Bound states of a waveguide dead end with one lead

· · A · · · · ·
· · B · · · · ·
· · C D · · · ·
· E F G H I J K
L M N O P Q · ·
↓ · R S T · · ·
· · U · · · · ·

The lettered columns are 3, 2, 3, 3, 3, 2, 2 and 2 wide, and the rows, from the top, 3, 2, 3, 2, 3, 2 and 2 high. The arrow continues its row or column to infinity. With hard walls, bound the eigenvalues λₙ of −∇² below the continuum.

Bounds are rounded outwards (lower ones down, upper ones up). Gaps and binding energies come from the printed numbers.

The lead is 3 wide, so the continuum's edge is π²/9 = 1.096623. Hersch's method gives each shared border its own number p, and adds p∫ψ² over that border to the energy on one side and −p∫ψ² on the other, which changes nothing in total. Each piece then separates into intervals with these Robin coefficients at their ends (∞ at walls), and λ₁ is at least the lowest piece's level. The table gives each interval's two coefficients and its ground state, with rounded constants and coordinates measured within the piece, and adds up the exact levels, each rounded down.

piece | x ends: ground state | y ends: ground state | level ≥
A | (∞, ∞): sin(πx/3) | (−0.95, ∞): sinh(0.943(3−y)) | 1.096 − 0.891 = 0.205
B | (∞, ∞): sin(πx/3) | (−0.94, 0.95): sinh(0.940(2−y) + 2.6) | 1.096 − 0.884 = 0.212
C | (∞, 0.02): sin(0.536x) | (−0.35, 0.94): sinh(0.291(3−y) + 0.32) | 0.287 − 0.085 = 0.202
D | (−0.02, ∞): sin(0.511(3−x)) | (−0.39, ∞): sinh(0.242(3−y)) | 0.260 − 0.059 = 0.201
E | (∞, −0.59): sinh(0.374x) | (−0.24, ∞): sin(0.593(2−y)) | −0.140 + 0.351 = 0.211
F | (0.59, −0.04): sin(0.317x + 0.49) | (−0.06, 0.35): cos(0.322y + 0.18) | 0.100 + 0.103 = 0.203
G | (0.04, 0.42): cos(0.337x − 0.12) | (−0.1, 0.39): cos(0.297y + 0.32) | 0.113 + 0.088 = 0.201
H | (−0.42, 0.41): cosh(0.421(3−x) + 2.2) | (−0.21, ∞): sin(0.623(2−y)) | −0.178 + 0.387 = 0.209
I | (−0.41, 1.5): sinh(0.202(2−x) + 0.14) | (−0.32, ∞): sin(0.501(2−y)) | −0.041 + 0.251 = 0.210
J | (−1.5, 1.51): sinh(1.50(2−x) + 2.9) | (∞, ∞): sin(πy/2) | −2.250 + 2.467 = 0.217
K | (−1.51, ∞): sinh(1.50(2−x)) | (∞, ∞): sin(πy/2) | −2.258 + 2.467 = 0.209
L | (∞, −0.69): sinh(0.665x) | (0.94, ∞): sin(0.810(3−y)) | −0.443 + 0.656 = 0.213
M | (0.69, −0.49): sinh(0.460x + 0.80) | (∞, 0.24): sin(0.643y) | −0.212 + 0.413 = 0.201
N | (0.49, −0.06): sin(0.280x + 0.52) | (0.43, 0.06): cos(0.352y − 0.89) | 0.078 + 0.123 = 0.201
O | (0.06, 0.19): cos(0.274x − 0.22) | (0.36, 0.1): cos(0.355y − 0.79) | 0.075 + 0.126 = 0.201
P | (−0.19, 0.65): sin(0.143(3−x) + 0.22) | (0.48, 0.21): cos(0.431y − 0.84) | 0.020 + 0.185 = 0.205
Q | (−0.65, ∞): sinh(0.489(2−x)) | (∞, 0.32): sin(0.672y) | −0.239 + 0.451 = 0.212
R | (∞, 0.07): sin(0.565x) | (0.99, −0.43): sinh(0.327y + 0.34) | 0.318 − 0.107 = 0.211
S | (−0.07, 0.13): cos(0.101x + 0.60) | (∞, −0.36): sin(0.446y) | 0.010 + 0.198 = 0.208
T | (−0.13, ∞): sin(0.425(3−x)) | (∞, −0.48): sin(0.173y) | 0.180 + 0.029 = 0.209
U | (∞, ∞): sin(πx/3) | (∞, −0.99): sinh(0.946y) | 1.096 − 0.895 = 0.201

The lead at L, with p = −0.94, has π²/9 − 0.94² ≥ 0.213. So λ₁ ≥ 0.201.

Cutting off a lead 1.5 widths down with a Robin wall of coefficient κ leaves a tail that costs at least its threshold minus κ². So λₙ is at least the smaller of that and the cut region's n-th level, which finite elements bound by Lehmann–Goerisch. The same functions, with tails that decay at the rate κ, give upper bounds. Binding is the edge minus the upper bound.

n | κ | lower | upper | binding/edge | gap/binding
1 | 0.9363 | 0.219650 | 0.219652 | 80.0% | 0.00023%
2 | 0.8066 | 0.445868 | 0.445873 | 59.3% | 0.00077%
3 | 0.7218 | 0.575511 | 0.575518 | 47.5% | 0.0013%
4 | 0.5934 | 0.744302 | 0.744312 | 32.1% | 0.0028%
5 | 0.4174 | 0.922308 | 0.922317 | 15.9% | 0.0052%
6 | 0.3406 | 0.980535 | 0.980547 | 10.6% | 0.010%
7 | 0.2088 | 1.05298 | 1.05301 | 3.98% | 0.069%

Neumann cuts at the arrows' tails leave level 8 at or above 1.250, so exactly seven levels lie below the edge. The maps give the trial probabilities in percent (uncertified), with the sign of ψ, or ± where both signs matter.

n = 1, with under 1% in the lead:
 ·  · <1  ·  ·  ·  ·  ·
 ·  · <1  ·  ·  ·  ·  ·
 ·  ·  3  3  ·  ·  ·  ·
 ·  1 11 14  3 <1 <1 <1
<1  1 19 28 10 <1  ·  ·
 ·  ·  2  4  1  ·  ·  ·
 ·  · <1  ·  ·  ·  ·  ·

n = 2, with under 1% in the lead:
  ·   ·  <1   ·   ·   ·   ·   ·
  ·   ·  <1   ·   ·   ·   ·   ·
  ·   ·  −6  −3   ·   ·   ·   ·
  ·  −2 −13  ±3  +7  +1  <1  <1
 <1  −3 −11 +10 +32  +3   ·   ·
  ·   ·  <1  +2  +4   ·   ·   ·
  ·   ·  <1   ·   ·   ·   ·   ·

n = 3, with under 1% in the lead:
  ·   ·  <1   ·   ·   ·   ·   ·
  ·   ·  −1   ·   ·   ·   ·   ·
  ·   · −16 −15   ·   ·   ·   ·
  ·  <1  −5 −12  −2  <1  <1  <1
 <1  +3 +19  ±8  −2  −1   ·   ·
  ·   ·  +9  +6  <1   ·   ·   ·
  ·   ·  +1   ·   ·   ·   ·   ·

n = 4, with 1% in the lead:
  ·   ·  <1   ·   ·   ·   ·   ·
  ·   ·  <1   ·   ·   ·   ·   ·
  ·   ·  <1  −2   ·   ·   ·   ·
  ·  +5  +7  −4  +6  +3  <1  <1
 +4 +15 ±12 −13 +16  +7   ·   ·
  ·   ·  −1  −4  <1   ·   ·   ·
  ·   ·  <1   ·   ·   ·   ·   ·

n = 5, with under 1% in the lead:
  ·   ·  +1   ·   ·   ·   ·   ·
  ·   ·  +5   ·   ·   ·   ·   ·
  ·   · +27  +5   ·   ·   ·   ·
  ·  <1  ±2 −14  −3  <1  <1  <1
 <1  <1  ±3 ±13  ±7  +1   ·   ·
  ·   ·  +5  +8  +5   ·   ·   ·
  ·   ·  +1   ·   ·   ·   ·   ·

n = 6, with 6% in the lead:
  ·   ·  <1   ·   ·   ·   ·   ·
  ·   ·  <1   ·   ·   ·   ·   ·
  ·   ·  <1  <1   ·   ·   ·   ·
  ·  +2  +1  <1  −7  −5  <1  <1
+13  +8  ±8  ±9 ±12  −7   ·   ·
  ·   · −11  ±5  +5   ·   ·   ·
  ·   ·  −1   ·   ·   ·   ·   ·

n = 7, with 24% in the lead:
  ·   ·  <1   ·   ·   ·   ·   ·
  ·   ·  +1   ·   ·   ·   ·   ·
  ·   ·  ±2  +5   ·   ·   ·   ·
  ·  −1 −10  +3  +2  <1  <1  <1
+25  +5  ±6  ±1  ±3  <1   ·   ·
  ·   ·  +7  ±1  −3   ·   ·   ·
  ·   ·  +1   ·   ·   ·   ·   ·